Raising a lower bound a few operators at a time: the valence electrons of arsine with its As–H2, As–H3 and As–H4 bonds stretched to 2.00 Å

Arsine (AsH₃, SMILES [AsH3]), with its As–H2, As–H3 and As–H4 bonds stretched from 1.50 to 2.00 Å. We keep 8 electrons in 7 localized RHF/def2-SVP orbitals, and freeze the other 28. Filled in the mean field: 1 = s(As), 2 = σ(As–H3), 3 = σ(As–H2), 4 = σ(As–H4). Empty: 5 = σ*(As–H2), 6 = σ*(As–H3), 7 = σ*(As–H4).

Let a_p and b_p remove an up and a down electron from orbital p, and E_pq = a_p†a_q + b_p†b_q. Then H = Σ h_pq E_pq + ½ Σ (pq|rs) (E_pq E_rs − δ_qr E_ps) is defined by these rounded integrals, with h_pq = h_qp and (pq|rs) = (qp|rs) = (rs|pq). Any others are set to zero. That can drop small repulsion integrals, apart from their mean field, which we add to h. With that and the rounding, this H is only a model of the active space. Energies are in millihartree.
h11 = −2808, h22 = −2472, h33 = −2472, h44 = −2472, h55 = −2193, h66 = −2193, h77 = −2193, h12 = −137, h13 = −137, h14 = −137, h15 = −83, h16 = −83, h17 = −83, h23 = −35, h24 = −35, h25 = −26, h26 = −232, h27 = −26, h34 = −35, h35 = −232, h36 = −26, h37 = −26, h45 = −26, h46 = −26, h47 = −232, h56 = −5, h57 = −5, h67 = −5
(11|11) = 487, (11|22) = 291, (11|33) = 291, (11|44) = 291, (11|55) = 323, (11|66) = 323, (11|77) = 323, (22|22) = 465, (22|33) = 249, (22|44) = 249, (22|55) = 257, (22|66) = 426, (22|77) = 257, (33|33) = 464, (33|44) = 249, (33|55) = 426, (33|66) = 257, (33|77) = 257, (44|44) = 464, (44|55) = 257, (44|66) = 257, (44|77) = 426, (55|55) = 427, (55|66) = 266, (55|77) = 266, (66|66) = 427, (66|77) = 266, (77|77) = 427
(12|12) = 24, (13|13) = 24, (14|14) = 24, (15|15) = 44, (16|16) = 44, (17|17) = 44, (25|25) = 8, (26|26) = 129, (27|27) = 8, (35|35) = 129, (36|36) = 8, (37|37) = 8, (45|45) = 8, (46|46) = 8, (47|47) = 129, (56|56) = 11, (57|57) = 11, (67|67) = 11
(11|15) = −12, (11|16) = −12, (11|17) = −12, (11|26) = 81, (11|35) = 81, (11|47) = 81, (11|56) = −9, (11|57) = −9, (11|67) = −9, (22|12) = 35, (22|16) = 48, (22|26) = −71, (22|35) = 43, (22|36) = 13, (22|46) = 13, (22|47) = 43, (22|56) = 9, (22|67) = 9, (33|13) = 35, (33|15) = 48, (33|25) = 13, (33|26) = 43, (33|35) = −71, (33|45) = 13, (33|47) = 43, (33|56) = 9, (33|57) = 9, (44|14) = 35, (44|17) = 48, (44|26) = 43, (44|27) = 13, (44|35) = 43, (44|37) = 13, (44|47) = −71, (44|57) = 9, (44|67) = 9, (55|13) = 18, (55|15) = 29, (55|25) = 9, (55|26) = 49, (55|35) = −63, (55|45) = 9, (55|47) = 49, (66|12) = 18, (66|16) = 29, (66|26) = −63, (66|35) = 49, (66|36) = 9, (66|46) = 9, (66|47) = 49, (77|14) = 18, (77|17) = 29, (77|26) = 49, (77|27) = 9, (77|35) = 49, (77|37) = 9, (77|47) = −63
(12|16) = 31, (13|15) = 31, (14|17) = 31, (15|35) = −9, (16|26) = −9, (17|47) = −9, (25|56) = 9, (26|35) = 19, (26|47) = 19, (27|67) = 9, (35|47) = 19, (36|56) = 9, (37|57) = 9, (45|57) = 9, (46|67) = 9

E₀ is the lowest energy of this finite-basis H for 8 electrons with total spin 0. ⟨H⟩ is linear in the moments γ_pq = ⟨E_pq⟩ and Γ(pq|rs) = ⟨E_pq E_rs⟩ − δ_qr γ_ps, the spin-free one- and two-electron reduced density matrices (RDMs). As H is real, we can take the state to be real, with γ_pq = γ_qp and Γ(pq|rs) = Γ(rs|pq) = Γ(qp|sr). Minimizing ⟨H⟩ over all values of the moments that meet a chosen set of necessary conditions is a semidefinite program, and gives a lower bound (the variational 2-RDM method, or bootstrap).

Our operators are the excitations E_pq, the triplet excitations M_pq = √6 b_p†a_q, the singlet pairs S_pq = b_q a_p + b_p a_q, the triplet pairs T_pq = √6 a_q a_p, the hole pairs S† and T†, and c_p = √2 a_p and c†. The square roots only clear fractions. Averaging a state over all directions of its spin leaves γ and Γ unchanged, so we always do so, for trial states too. Then γ and Γ determine the averages of our operators' products. Normal ordering gives
⟨S_pq†S_rs⟩ = Γ(pr|qs) + Γ(ps|qr)
For holes, add 2δ_pq w_rs + 2δ_rs w_pq − δ_ps w_rq − δ_rq w_ps to each Γ(pq|rs), where w = δ − γ.

The N-representability conditions that we impose are:
- Sum rules, two for the number of electrons and one for the total spin: Σ γ_pp = 8, Σ_r Γ(pq|rr) = 7γ_pq and Σ_r Γ(pr|rq) = −2γ_pq.
- Box bounds: 0 ≤ γ_pp ≤ 2, 0 ≤ Γ(pp|qq) ≤ 4, and any other γ is within ±1 and Γ within ±2.
- ⟨A†A⟩ ≥ 0 for each single operator A above.
- The square O†O has ⟨O†O⟩ ≥ 0 for every real combination O of the operators in a chosen basis, so that their moment matrix ⟨A†B⟩ is positive semidefinite. It has a block for each type of operator, and the constant 1 counts as type E. Complete blocks give the P (S, T), Q (S†, T†) and G (E, M) conditions.

This H is small enough to diagonalize, so we do that first. To make a trial state, we take the main kets of the exact lowest state, and optimize and round their amplitudes. This trial state, which we don't normalize, gives an upper bound. In its kets, pq creates the singlet pair a_p†b_q† + a_q†b_p†, and pp creates a_p†b_p†.
ψ = 200|11 22 33 44⟩ − 40|11 22 33 77⟩ − 40|11 22 44 55⟩ − 40|11 33 44 66⟩ + 8|11 22 55 77⟩ + 8|11 33 66 77⟩ + 8|11 44 55 66⟩ − 7|12 33 44 66⟩ − 7|13 22 44 55⟩ − 7|14 22 33 77⟩ − 7|22 33 44 55⟩ − 7|22 33 44 66⟩ − 7|22 33 44 77⟩ − 2|11 22 35 47⟩ − 2|11 26 33 47⟩ − 2|11 26 35 44⟩ − 2|11 55 66 77⟩ + 2|15 22 33 44⟩ + 2|16 22 33 44⟩ + 2|17 22 33 44⟩ + |12 33 66 77⟩ + |12 44 55 66⟩ + |13 22 55 77⟩ + |13 44 55 66⟩ + |14 22 55 77⟩ + |14 33 66 77⟩ + |22 33 55 77⟩ + |22 33 66 77⟩ + |22 44 55 66⟩ + |22 44 55 77⟩ + |33 44 55 66⟩ + |33 44 66 77⟩
Its energy is U ≈ −12317.700, and its correlation energy, counted from its first ket, is 86. The orbitals hold 1.99, 1.92, 1.92, 1.92, 0.08, 0.08 and 0.08 electrons, each rounded separately. By the gap we mean U minus the lower bound, and by a gain or loss a rise or fall of the lower bound. We also solve with complete blocks beforehand, and use that bound and E₀ to judge our progress and decide when to stop.

We start from 141 operators, and add 5 by a quick search that, after each solve, takes the candidate with the highest estimated gain per operator. That gives this basis:
Complete blocks: E, M, T, T†
Block S†: S11†, S22†, S33†, S55†, S66†
The bound is then −12341.91.

At each step we look for single operators or small groups that would rule out the current minimizer, and shortlist them, mainly by cheap estimates that use ψ. We try each candidate by solving again, and keep the one that raises the bound most per operator. Those that we show or work through are picked afterwards: the winner, and a sample that favours large gains and violations. Choices are made before rounding, and ties or very near ties are broken arbitrarily. Gains, losses and computed bounds follow from the rounded gaps, so a very small gain or loss shows as zero. Moments, matrix entries, weights and other diagnostics are each rounded from unrounded values, so they can disagree in the last digits, or show as zero when small. Numbers are computed in floating point unless they are called proved. Proved bounds are rounded outwards, and the windows between them come from the printed numbers, as do percentages. By the minimizer we mean the optimal moments, taken near their analytic centre if they aren't unique.

The dual solution is a certificate: it writes ⟨H⟩ as the bound plus nonnegative terms, such as weighted squares. A term's slack is its value in ψ, so the slacks add up to the gap and show where the bound, or ψ, falls short. In a tight certificate, an operator's square can therefore have a large weight only if the operator nearly annihilates ψ. A certificate's split into squares isn't unique, so squares that we quote in different places can come from different splits. If a square averages to −v at the minimizer, forcing it up to zero should raise the bound by about kv²/2, where k is its stiffness. A new operator often gains more than that, since it allows other squares too. One extra solve gives the stiffness of every square: 1/k = gᵀ(∇²Φ)⁻¹g, where g is the gradient of that average with respect to the independent moments, and Φ = −μ Σ log det is the interior-point solver's barrier, summed over the blocks and scalar inequalities, at the central path's point with μ = gap/200.

Step 1. The gap is 24.21. We try 29 candidates, and show 7.
Terms with most slack, taking at most one from each block: the square of E44 + 0.82 E17 + 0.62 E77 − 3.28 + … with weight 64 has 2.4; the square of M17 − 0.27 M13 − 0.27 M12 + 0.2 M15 + … with weight 22 has 2.0; the square of S11† + 0.64 S22† + 0.64 S33† + 0.22 S66† + … with weight 41 has 1.2.
The off-diagonal moments that lower the minimizer's energy most, relative to ψ, are Γ(17|17) = −0.24 (−0.07 in ψ; coefficient 44 in ⟨H⟩, counting every term with this moment), Γ(47|47) = −0.43 (−0.38 in ψ; coefficient 129 in ⟨H⟩) and Γ(26|26) = −0.412 (−0.382 in ψ; coefficient 129 in ⟨H⟩).
add | lowest eigenvector of the enlarged matrix | eigenvalue −v | eigenvector's square in ψ | k | kv²/2 | gain
S26, S33, S55 | 0.7 S26 + 0.7 S55 + 0.1 S33 | −0.066 | 0.010 | 140 | 0.30 | 0.39
S26, S55 | 0.9 S26 + 0.4 S55 | −0.022 | 0.028 | 310 | 0.08 | 0.15
S14† | 0.5 S14† − 0.5 S22† − 0.5 S33† − 0.5 S11† + … | −0.022 | 0.022 | 260 | 0.06 | 0.24
S35† | 0.7 S35† + 0.7 S11† + 0.1 S22† + 0.09 S66† + … | −0.042 | 0.014 | 400 | 0.35 | 0.63
S44† | 0.8 S44† + 0.3 S22† + 0.3 S33† + 0.3 S11† + … | −0.28 | 0.28 | 32 | 1.3 | 2.74
S44†, S77† | 0.6 S44† + 0.4 S22† + 0.4 S33† + 0.3 S11† + … | −0.69 | 0.19 | 27 | 6.4 | 13.32
S77† | 0.6 S22† + 0.6 S33† + 0.4 S11† + 0.3 S77† + … | −0.31 | 0.25 | 77 | 3.7 | 7.71
We keep S77†, which puts a singlet pair into σ*(As–H4). The new certificate has S77† in the square of S11† + 0.27 S22† + 0.27 S33† + 0.09 S77† + …, with weight 84, and its cross terms with S77† supply 30 of the coefficient 44 of Γ(17|17) in ⟨H⟩.

Step 2. The gap is 16.50. We try 26 candidates, and show 9.
Off the diagonal, the energy is lowered most by Γ(26|26) = −0.42 (−0.38 in ψ; coefficient 129 in ⟨H⟩), Γ(35|35) = −0.417 (−0.382 in ψ; coefficient 129 in ⟨H⟩) and Γ(17|17) = −0.16 (−0.07 in ψ; coefficient 44 in ⟨H⟩).
The minimizer has Γ(33|33) = 1.893 (1.918 in ψ) and Γ(11|22) = 3.75 (3.82 in ψ). For A = S33†, B = S12† and C = S55†,
⟨A†A⟩ = 4 − 4γ33 + 2Γ(33|33) = 0.189
⟨A†B⟩ = 2Γ(13|23) = −0.024, ⟨B†B⟩ = 2 − γ11 − γ22 + Γ(11|22) + Γ(12|21) = 0.014
⟨A†C⟩ = 2Γ(35|35) = −0.834, ⟨B†C⟩ = 2Γ(15|25) = 0.002, ⟨C†C⟩ = 4 − 4γ55 + 2Γ(55|55) = 3.76
So O = A + 0.8B + 0.2C has ⟨O†O⟩ = −0.023, against 0.0032 in ψ.
Adding S12† would give the enlarged matrix the lowest eigenvalue −0.015, whose eigenvector's square has stiffness 190, which suggests a gain of 0.02. It gains 0.04.
Other candidates:
add | eigenvector | −v | in ψ | k | kv²/2 | gain
S26, S33, S55 | 0.7 S26 + 0.7 S55 + 0.1 S33 | −0.066 | 0.010 | 180 | 0.39 | 0.39
S26, S55 | 0.9 S26 + 0.4 S55 | −0.022 | 0.027 | 400 | 0.10 | 0.16
S26, S55, S77 | 0.9 S26 + 0.3 S55 + 0.3 S77 | −0.051 | 0.041 | 240 | 0.31 | 0.49
S14† | 0.6 S14† − 0.5 S22† − 0.5 S33† − 0.4 S11† + … | −0.018 | 0.019 | 240 | 0.04 | 0.20
S26† | 0.7 S26† + 0.7 S11† + 0.08 S77† + 0.06 S55† + … | −0.056 | 0.015 | 530 | 0.83 | 1.13
S34† | 0.7 S22† − 0.5 S34† + 0.4 S11† + 0.2 S66† + … | −0.024 | 0.012 | 90 | 0.03 | 0.14
S44† | 0.8 S44† + 0.3 S22† + 0.3 S33† + 0.3 S11† + … | −0.39 | 0.15 | 33 | 2.5 | 5.61
S47† | 0.7 S47† + 0.7 S11† − 0.1 S22† − 0.1 S33† + … | −0.040 | 0.0060 | 490 | 0.39 | 0.86
We keep S44†, which puts a singlet pair into σ(As–H4). To see why S44† and S77† go together, note that S44†|11 22 33 77⟩ = S77†|11 22 33 44⟩. These kets have amplitudes −40 and 200 in ψ, so they cancel in S44† + 0.2 S77†. Its square averages to 0.0002 in ψ, against 0.15 for S44† alone. The new certificate has S44† in the square of S44† + 0.69 S11† + 0.25 S77† + 0.05 S55† + …, with weight 35, and its cross terms with S44† supply 35 of the coefficient 129 of Γ(47|47) in ⟨H⟩.

Step 3. The gap is 10.89. We try 27 candidates, and show 8.
Slack in each block or other part of the certificate, leaving out any that rounds to zero: E 4.3, M 4.8, S† 1.3, T† 0.5.
Terms with most slack: the square of S11† + 0.48 S22† + 0.48 S33† + 0.48 S44† + … with weight 50 has 1.3; the square of M15 + M17 + M16 − 0.81 M13 + … with weight 7.3 has 1.1.
Off the diagonal, the energy is lowered most by Γ(26|26) = −0.408 (−0.382 in ψ; coefficient 129 in ⟨H⟩), Γ(35|35) = −0.407 (−0.382 in ψ; coefficient 129 in ⟨H⟩) and Γ(47|47) = −0.407 (−0.382 in ψ; coefficient 129 in ⟨H⟩).
The minimizer has Γ(24|34) = 0.020 (0.000 in ψ; coefficient 0 in ⟨H⟩) and Γ(44|44) = 1.900 (1.918 in ψ). For A = S44†, B = S23† and C = S77†,
⟨A†A⟩ = 4 − 4γ44 + 2Γ(44|44) = 0.182
⟨A†B⟩ = 2Γ(24|34) = 0.039, ⟨B†B⟩ = 2 − γ22 − γ33 + Γ(22|33) + Γ(23|32) = 0.032
⟨A†C⟩ = 2Γ(47|47) = −0.814, ⟨B†C⟩ = 2Γ(27|37) = −0.01, ⟨C†C⟩ = 4 − 4γ77 + 2Γ(77|77) = 3.78
So O = A − 0.7B + 0.2C has ⟨O†O⟩ = −0.029, against 0.0018 in ψ.
Adding S23† would give eigenvalue −0.027 and stiffness 56, so we expect 0.02. It gains 0.03. The new minimizer satisfies this square mainly by moving Γ(24|34) from 0.020 to 0.004.
Other candidates:
add | eigenvector | −v | in ψ | k | kv²/2 | gain
S26, S33, S55 | 0.7 S26 + 0.7 S55 + 0.1 S33 | −0.065 | 0.010 | 200 | 0.42 | 0.35
S35, S44, S77 | 0.7 S35 + 0.7 S77 + 0.1 S44 | −0.065 | 0.010 | 200 | 0.42 | 0.34
S24† | 0.7 S33† − 0.6 S24† + 0.3 S11† + 0.2 S55† + … | −0.027 | 0.0057 | 56 | 0.02 | 0.03
S26† | 0.7 S26† + 0.7 S11† + 0.1 S33† + 0.1 S44† + … | −0.041 | 0.011 | 400 | 0.34 | 0.63
S35† | 0.7 S35† + 0.7 S11† + 0.1 S22† + 0.1 S44† + … | −0.040 | 0.011 | 400 | 0.32 | 0.62
S45† | 0.7 S22† + 0.6 S11† + 0.2 S66† − 0.2 S45† + … | −0.0020 | 0.012 | 1100 | <0.01 | 0.02
S47† | 0.7 S47† + 0.7 S11† + 0.1 S22† + 0.1 S33† + … | −0.040 | 0.011 | 400 | 0.32 | 0.62
We keep S26†, which puts a singlet pair into σ(As–H3) and σ*(As–H3). Since S26† puts an electron into the nearly full σ(As–H3), it nearly annihilates ψ, and its square averages to only 0.0014 there. The new certificate has S26† in the square of S11† + 0.92 S26† + 0.54 S22† + 0.18 S66† + …, with weight 17, and its cross terms with S26† supply all of the coefficient 62 of Γ(12|16) in ⟨H⟩.

Step 4. The gap is 10.26. We try 25 candidates, and show 8.
The minimizer has Γ(36|56) = −0.042 (0.00 in ψ; coefficient 18 in ⟨H⟩), Γ(33|55) = 0.018, Γ(35|53) = −0.007 and Γ(66|66) = 0.09. For O = S35 + 0.4 S66,
⟨O†O⟩ = [Γ(33|55) + Γ(35|53)] + 0.32Γ(66|66) + 1.6Γ(36|56) = 0.011 + 0.029 − 0.067 = −0.027, against 0.033 in ψ.
Adding S35 and S66 would give eigenvalue −0.024 and stiffness 420, so we expect 0.12. They gain 0.14.
Other candidates:
add | eigenvector | −v | in ψ | k | kv²/2 | gain
S22, S35, S66 | 0.7 S35 + 0.7 S66 + 0.1 S22 | −0.066 | 0.010 | 200 | 0.44 | 0.33
S35, S44, S77 | 0.7 S35 + 0.7 S77 + 0.1 S44 | −0.067 | 0.010 | 200 | 0.45 | 0.36
S13† | 0.7 S13† + 0.5 S44† + 0.4 S22† + 0.2 S11† + … | −0.015 | 0.0040 | 190 | 0.02 | 0.04
S14† | 0.7 S14† + 0.5 S33† + 0.4 S22† + 0.2 S11† + … | −0.015 | 0.0040 | 190 | 0.02 | 0.04
S34† | 0.8 S22† − 0.6 S34† + 0.3 S11† + 0.2 S66† + … | −0.026 | 0.0066 | 56 | 0.02 | 0.03
S35† | 0.7 S35† + 0.6 S11† − 0.2 S26† + 0.1 S22† + … | −0.046 | 0.010 | 460 | 0.49 | 0.80
S47† | 0.7 S47† + 0.6 S11† − 0.2 S26† + 0.1 S22† + … | −0.046 | 0.010 | 460 | 0.49 | 0.80
We keep S35†, which puts a singlet pair into σ(As–H2) and σ*(As–H2). Since S35† puts an electron into the nearly full σ(As–H2), it nearly annihilates ψ, and its square averages to only 0.0014 there. The new certificate has S35† in the square of S11† + 0.83 S35† + 0.45 S33† + 0.09 S66† + …, with weight 21, and its cross terms with S35† supply 6.0 of the coefficient 18 of Γ(36|56) in ⟨H⟩.

Step 5. The gap is 9.46. We try 25 candidates, and show 8.
The minimizer has Γ(14|17) = −0.018 (0.000 in ψ; coefficient 62 in ⟨H⟩) and γ77 = 0.103 (0.084 in ψ). For A = S47†, B = S11† and C = S66†,
⟨A†A⟩ = 2 − γ44 − γ77 + Γ(44|77) + Γ(47|74) = 0.003
⟨A†B⟩ = 2Γ(14|17) = −0.035, ⟨B†B⟩ = 4 − 4γ11 + 2Γ(11|11) = 0.032
⟨A†C⟩ = 2Γ(46|76) = −0.09, ⟨B†C⟩ = 2Γ(16|16) = −0.22, ⟨C†C⟩ = 4 − 4γ66 + 2Γ(66|66) = 3.79
So O = A + 0.8B + 0.1C has ⟨O†O⟩ = −0.048, against 0.028 in ψ.
Adding S47† would give eigenvalue −0.049 and stiffness 470, so we expect 0.56. It gains 0.92.
Other candidates:
add | eigenvector | −v | in ψ | k | kv²/2 | gain
S22, S47, S66 | 0.7 S47 + 0.7 S66 + 0.1 S22 | −0.068 | 0.010 | 200 | 0.46 | 0.36
S26, S44, S77 | 0.7 S26 + 0.7 S77 + 0.1 S44 | −0.054 | 0.010 | 180 | 0.26 | 0.25
S12† | 0.7 S12† + 0.6 S44† + 0.3 S33† + 0.2 S35† + … | −0.018 | 0.0039 | 200 | 0.03 | 0.07
S13† | 0.7 S13† + 0.6 S44† + 0.3 S22† + 0.2 S26† + … | −0.018 | 0.0039 | 200 | 0.03 | 0.07
S17† | 0.9 S11† − 0.4 S17† + 0.2 S44† − 0.09 S33† + … | −0.0021 | 0.0059 | 2200 | <0.01 | 0.03
S23† | 0.8 S44† − 0.6 S23† + 0.2 S11† + 0.2 S77† + … | −0.026 | 0.0049 | 54 | 0.02 | 0.03
S34† | 0.8 S22† − 0.5 S34† + 0.2 S11† + 0.2 S66† + … | −0.020 | 0.0065 | 57 | 0.01 | 0.02
We keep S47†, which puts a singlet pair into σ(As–H4) and σ*(As–H4).

Step 6. The gap is 8.54. We try 30 candidates, and show 7.
Gains from some candidates: S22, S47, S55 and S66 → 0.38; S26, S33, S55 and S77 → 0.38; S26 and S55 → 0.05; S26 and S77 → 0.05; S47 and S55 → 0.05; S12† → 0.05; S14† → 0.05.
A larger group can help where its members can't. So when progress is slow, we may also add many of a block's operators at once, and repeatedly drop those that the certificate needs least. Of the groups along the way that are small enough for one step (never over 14) and keep over 15% of the gain that the pruning starts with, we take the one that gains most per operator. Blocks that are hardly violated or lack fewer than four operators are left out. A dash means that the operators added gain too little to be worth pruning, or that pruning left no such group.
block | lowest eigenvalue if complete | missing operators | gain from all | group left by pruning | its gain | per operator
S | −0.22 | 28 | 3.20 | S11, S22, S26, S33, S35, S44, S47, S55, S66, S77 | 2.62 | 0.26
S† | −0.032 | 18 | 0.58 | S12†, S13†, S14†, S16†, S17† | 0.20 | 0.040
We keep S11, S22, S26, S33, S35, S44, S47, S55, S66 and S77.

Step 7. The gap is 5.92. We try 27 candidates, and show 7.
Terms with most slack: the square of S11† + 0.27 S22† + 0.27 S33† + 0.27 S44† + … with weight 83 has 1.0; the square of E26 + E35 + E47 + 3.82 + … with weight 66 has 0.8; the square of M11 + 0.48 M15 + 0.48 M17 + 0.48 M16 + … with weight 12 has 0.5.
Off the diagonal, the energy is lowered most by Γ(15|15) = −0.10 (−0.07 in ψ; coefficient 44 in ⟨H⟩), Γ(17|17) = −0.10 (−0.07 in ψ; coefficient 44 in ⟨H⟩), Γ(16|16) = −0.10 (−0.07 in ψ; coefficient 44 in ⟨H⟩) and Γ(26|35) = −0.064 (−0.037 in ψ; coefficient 38 in ⟨H⟩).
The minimizer has Γ(57|67) = 0.014 (0.000 in ψ; coefficient 0 in ⟨H⟩). For A = S77, B = S56, C = S44 and D = S11,
⟨A†A⟩ = 2Γ(77|77) = 0.179
⟨A†B⟩ = 2Γ(57|67) = 0.028, ⟨B†B⟩ = Γ(55|66) + Γ(56|65) = 0.018
⟨A†C⟩ = 2Γ(47|47) = −0.772, ⟨B†C⟩ = 2Γ(45|46) = 0.013, ⟨C†C⟩ = 2Γ(44|44) = 3.82
⟨A†D⟩ = 2Γ(17|17) = −0.20, ⟨B†D⟩ = 2Γ(15|16) = 0.03, ⟨C†D⟩ = 2Γ(14|14) = 0.05, ⟨D†D⟩ = 2Γ(11|11) = 3.93
So O = A − 0.9B + 0.2C + 0.06D has ⟨O†O⟩ = −0.029, against 0.016 in ψ.
Adding S56 would give eigenvalue −0.024 and stiffness 31, so we expect 0.01. It gains 0.01.
Other candidates:
add | eigenvector | −v | in ψ | k | kv²/2 | gain
S12 | 0.8 S66 + 0.4 S55 + 0.4 S77 − 0.07 S12 + … | −0.0089 | 0.013 | 1500 | 0.06 | 0.10
S14 | 0.8 S77 + 0.4 S66 + 0.4 S55 − 0.07 S14 + … | −0.0089 | 0.013 | 1500 | 0.06 | 0.10
S57 | 0.7 S66 − 0.6 S57 − 0.3 S26 + 0.1 S22 + … | −0.024 | 0.0088 | 31 | 0.01 | 0.01
S67 | 0.7 S55 − 0.6 S67 − 0.3 S35 + 0.1 S33 + … | −0.024 | 0.0088 | 31 | 0.01 | 0.01
S12†, S13†, S14† | 0.5 S12† + 0.5 S13† + 0.5 S14† + 0.3 S22† + … | −0.019 | 0.0006 | 290 | 0.05 | 0.09
S13† | 0.7 S13† + 0.4 S22† + 0.4 S44† + 0.3 S26† + … | −0.010 | 0.0017 | 190 | 0.01 | 0.01
We keep S12, which takes a singlet pair from s(As) and σ(As–H3).

Step 8. The gap is 5.82. We try 27 candidates, and show 7.
Slack by part: E 2.3, M 1.6, S 0.4, S† 1.0, T† 0.5.
The minimizer has Γ(33|33) = 1.908 (1.918 in ψ) and Γ(34|34) = 0.019 (0.000 in ψ; coefficient 0 in ⟨H⟩). For A = S33†, B = S46†, C = S55† and D = S44†,
⟨A†A⟩ = 4 − 4γ33 + 2Γ(33|33) = 0.16093
⟨A†B⟩ = 2Γ(34|36) = 0.0120, ⟨B†B⟩ = 2 − γ44 − γ66 + Γ(44|66) + Γ(46|64) = 0.074
⟨A†C⟩ = 2Γ(35|35) = −0.7716, ⟨B†C⟩ = 2Γ(45|65) = 0.017, ⟨C†C⟩ = 4 − 4γ55 + 2Γ(55|55) = 3.801
⟨A†D⟩ = 2Γ(34|34) = 0.0372, ⟨B†D⟩ = −2γ46 + 2Γ(44|46) = 0.000, ⟨C†D⟩ = 2Γ(45|45) = −0.090, ⟨D†D⟩ = 4 − 4γ44 + 2Γ(44|44) = 0.161
So O = A − 0.2B + 0.2C − 0.1D has ⟨O†O⟩ = −0.0011, against 0.0048 in ψ.
Adding S46† would give eigenvalue −0.0032 and stiffness 360, so we expect less than 0.01. It gains 0.01.
Other candidates:
add | eigenvector | −v | in ψ | k | kv²/2 | gain
S13 | 0.8 S55 + 0.4 S77 + 0.4 S66 − 0.07 S13 + … | −0.0088 | 0.012 | 1500 | 0.06 | 0.10
S14 | 0.8 S77 + 0.4 S55 + 0.4 S66 − 0.07 S14 + … | −0.0088 | 0.012 | 1500 | 0.06 | 0.10
S57 | 0.7 S66 − 0.6 S57 − 0.3 S26 + 0.1 S22 + … | −0.026 | 0.0047 | 27 | 0.01 | 0.01
S67 | 0.7 S55 − 0.6 S67 − 0.3 S35 + 0.1 S33 + … | −0.024 | 0.0088 | 31 | 0.01 | 0.01
S12† | 0.7 S12† + 0.4 S33† + 0.4 S44† + 0.2 S35† + … | −0.019 | 0.0029 | 200 | 0.04 | 0.06
S24† | 0.6 S24† − 0.6 S33† − 0.4 S11† − 0.3 S35† + … | −0.012 | 0.0054 | 49 | <0.01 | 0.01
We keep S13, which takes a singlet pair from s(As) and σ(As–H2).

Step 9. The gap is 5.72. We try 26 candidates, and show 10.
add | eigenvector | −v | in ψ | k | kv²/2 | gain
S14 | 0.8 S77 + 0.4 S66 + 0.4 S55 − 0.07 S14 + … | −0.0086 | 0.010 | 1600 | 0.06 | 0.11
S15 | 0.6 S35 + 0.5 S66 + 0.5 S77 − 0.2 S15 + … | −0.0034 | 0.0069 | 2000 | 0.01 | 0.04
S24 | 0.6 S55 − 0.5 S35 − 0.4 S66 + 0.03 S24 + … | −0.0018 | 0.0055 | 1800 | <0.01 | 0.02
S56 | 0.6 S77 − 0.6 S56 − 0.4 S47 + 0.1 S44 + … | −0.023 | 0.0087 | 31 | 0.01 | 0.01
S57 | 0.7 S66 − 0.6 S57 − 0.3 S26 + 0.1 S22 + … | −0.025 | 0.0048 | 27 | 0.01 | 0.01
S67 | 0.7 S55 − 0.6 S67 − 0.3 S35 + 0.1 S33 + … | −0.025 | 0.0048 | 27 | 0.01 | 0.01
S12† | 0.7 S12† + 0.5 S33† + 0.4 S44† + 0.2 S35† + … | −0.019 | 0.0028 | 210 | 0.04 | 0.07
S15† | 0.5 S47† − 0.4 S22† + 0.4 S11† − 0.3 S15† + … | −0.0013 | 0.0017 | 2300 | <0.01 | 0.02
S27† | 0.9 S33† − 0.3 S26† − 0.2 S27† − 0.2 S47† + … | −0.0041 | 0.0050 | 290 | <0.01 | 0.02
S46† | 0.9 S33† − 0.3 S47† − 0.2 S46† + 0.2 S55† + … | −0.0044 | 0.0054 | 270 | <0.01 | 0.02
We keep S14, which takes a singlet pair from s(As) and σ(As–H4).

Step 10. The gap is 5.61. We try 26 candidates, and show 10.
add | eigenvector | −v | in ψ | k | kv²/2 | gain
S16 | 0.6 S26 + 0.5 S55 + 0.5 S77 − 0.2 S16 + … | −0.0032 | 0.0050 | 1900 | 0.01 | 0.03
S17 | 0.6 S47 + 0.5 S66 + 0.5 S55 − 0.2 S17 + … | −0.0032 | 0.0050 | 1900 | 0.01 | 0.03
S24 | 0.6 S77 + 0.6 S66 + 0.4 S35 − 0.025 S24 + … | −0.0011 | 0.0060 | 6600 | <0.01 | 0.02
S57 | 0.7 S66 − 0.6 S57 − 0.3 S26 + 0.1 S22 + … | −0.024 | 0.0050 | 27 | 0.01 | 0.01
S67 | 0.7 S55 − 0.6 S67 − 0.3 S35 + 0.1 S33 + … | −0.024 | 0.0050 | 27 | 0.01 | 0.01
S12†, S13†, S14† | 0.4 S12† + 0.4 S13† + 0.4 S14† + 0.4 S22† + … | −0.032 | 0.0026 | 330 | 0.17 | 0.24
S13† | 0.7 S13† + 0.4 S22† + 0.4 S44† + 0.2 S11† + … | −0.019 | 0.0028 | 220 | 0.04 | 0.08
S14† | 0.7 S14† + 0.4 S22† + 0.4 S33† + 0.2 S11† + … | −0.019 | 0.0028 | 220 | 0.04 | 0.08
S16† | 0.4 S33† + 0.4 S44† − 0.4 S35† + 0.3 S16† + … | −0.0013 | 0.0018 | 2300 | <0.01 | 0.02
S23† | 0.6 S23† − 0.6 S44† − 0.4 S11† − 0.3 S47† + … | −0.014 | 0.0052 | 48 | <0.01 | 0.02
We keep S12†, S13† and S14†.

At step 10 we also tried adding many operators at once and pruning them, but got no better small group. With 21 operators added, the bound is −12323.07 and the gap is 5.37. We stop here, because little is left to gain in this way.

To judge what completing one block would gain, we can add up kv²/2 over the negative eigenvectors that it would have at the last minimizer:
block | lowest eigenvalue | Σ kv²/2 | gain
S | −0.035 | 0.09 | 0.30
S† | −0.016 | 0.07 | 0.42
Completing every block, which gives all of P, Q and G, would leave a gap of 4.68. Adding the T1 and T2 conditions as well, ⟨O†O + OO†⟩ ≥ 0 for every cubic O, would leave 1.038.

To see which of the first 9 choices still matter, we take each out of the final basis in turn:
operators | gain when added | loss if removed now
S77† | 7.71 | 4.64
S44† | 5.61 | 1.89
S26† | 0.63 | 0.64
S35† | 0.80 | 0.64
S47† | 0.92 | 0.64
S11, S22, S26, S33, S35, S44, S47, S55, S66, S77 | 2.62 | 3.00
S12 | 0.10 | 0.17
S13 | 0.10 | 0.17
S14 | 0.11 | 0.17

The sum-of-squares certificate for the conditions that we chose, rounded to rational numbers and verified in exact arithmetic, proves E₀ ≥ −12323.07. These are some of its main squares:
weight | operator | slack
174 | E35 − 0.48 E33 − 0.44 E55 + 1.2 + … | 0.5
173 | E47 − 0.47 E44 − 0.44 E77 + 1.1 + … | 0.4
171 | E26 − 0.47 E22 − 0.44 E66 + 1.01 + … | 0.4
104 | S11† + 0.16 S33† + 0.16 S44† + 0.16 S22† + … | 0.6
35 | E22 + 0.95 E66 + 0.81 E16 − 0.89 + … | 0.2
32 | E33 + 0.94 E55 + 0.85 E15 − 1.23 + … | 0.2
The sum E33 + E55 counts the electrons in σ(As–H2) and σ*(As–H2) together, and that number fluctuates much less than its parts: its variance is 0.0069 in ψ, against 0.15 for E33 alone.

With the trial state, we have proved −12323.07 ≤ E₀ ≤ −12317.70, a window of 5.37, or 6.2% of ψ's correlation energy. Our earlier diagonalization gave E₀ ≈ −12318.67, so the lower bound is off by 4.40 and the upper by 0.97.